Onsager's bound for 24 ions in an anisotropic harmonic trap

24 classical point ions move in three dimensions, each of charge q = 1. A pair at distance r has the energy qq′/r, and the trap gives each particle (x² + 16y² + 16z²)/2. Enclose the lowest energy E₀.

Bounds are rounded outwards (lower ones down, upper ones up), and the balanced spring constants down. Gaps come from the printed bounds.

Onsager's idea is to smear each charge over a ball of radius a. By Newton's theorem that can only lower the repulsions, and it adds the self-energy 3q²/(5a). The result is a charged fluid, whose energy is convex in its density, so it can't lie below the fluid's equilibrium.

The fluid. A uniform ellipsoid with charge Q = 24 cancels the trap if its semi-axes have the product 3Q/33 = 24/11 and its depolarizing factors are 1/33, 16/33 and 16/33. The semi-axes X, Y, Z = 5.0408, 0.6579, 0.6579 balance spring constants of 0.9999, 15.9999, 15.9999, just below the true ones, which keeps the bound valid. Its energy is 0.9Q² R_F(X², Y², Z²) = 518.4 × 0.545278 ≈ 282.67, with Carlson's elliptic integral.

Smearing also raises a particle's trap energy by (33/10)qa². The two costs are least at a³ = (1/11)q, when the ball has the fluid's density, and then total 0.9q²/a. So a = 0.4496, and with the unrounded a each particle costs 2.00158. Subtracting 48.04 gives E₀ ≥ 234.63.

The best of 300 numerical descents gives 234.63 ≤ E₀ ≤ 236.52. Smearing adds 0.9705 to each of its second moments Σqx², which the table compares with the fluid's.
axis | fluid's edge | farthest particle | fluid's moment | crystal's | smeared crystal's
x | 5.04 | 4.21 | 122.0 | 119.4 | 120.4
y | 0.66 | 0.37 | 2.078 | 1.216 | 2.187
z | 0.66 | 0.37 | 2.078 | 1.177 | 2.148

Overlapping balls account for 11.1% of the gap (uncertified, from unrounded values): 46 pairs within 0.90, the closest at 0.63. The rest is the smeared crystal's energy above the fluid's. Relative to the correlation energy, 46.15, by which the crystal undercuts the 282.67 of the fluid, the gap is 4.1%. Other shapes, each at its best size, do no better:
smearing | lower bound | gap
hollow spheres | 232.23 | 9.3%
Gaussian clouds | 233.00 | 7.6%

By the virial theorem the trap holds a third of E₀, so in any ground state its energy is between 78.21 and 78.84.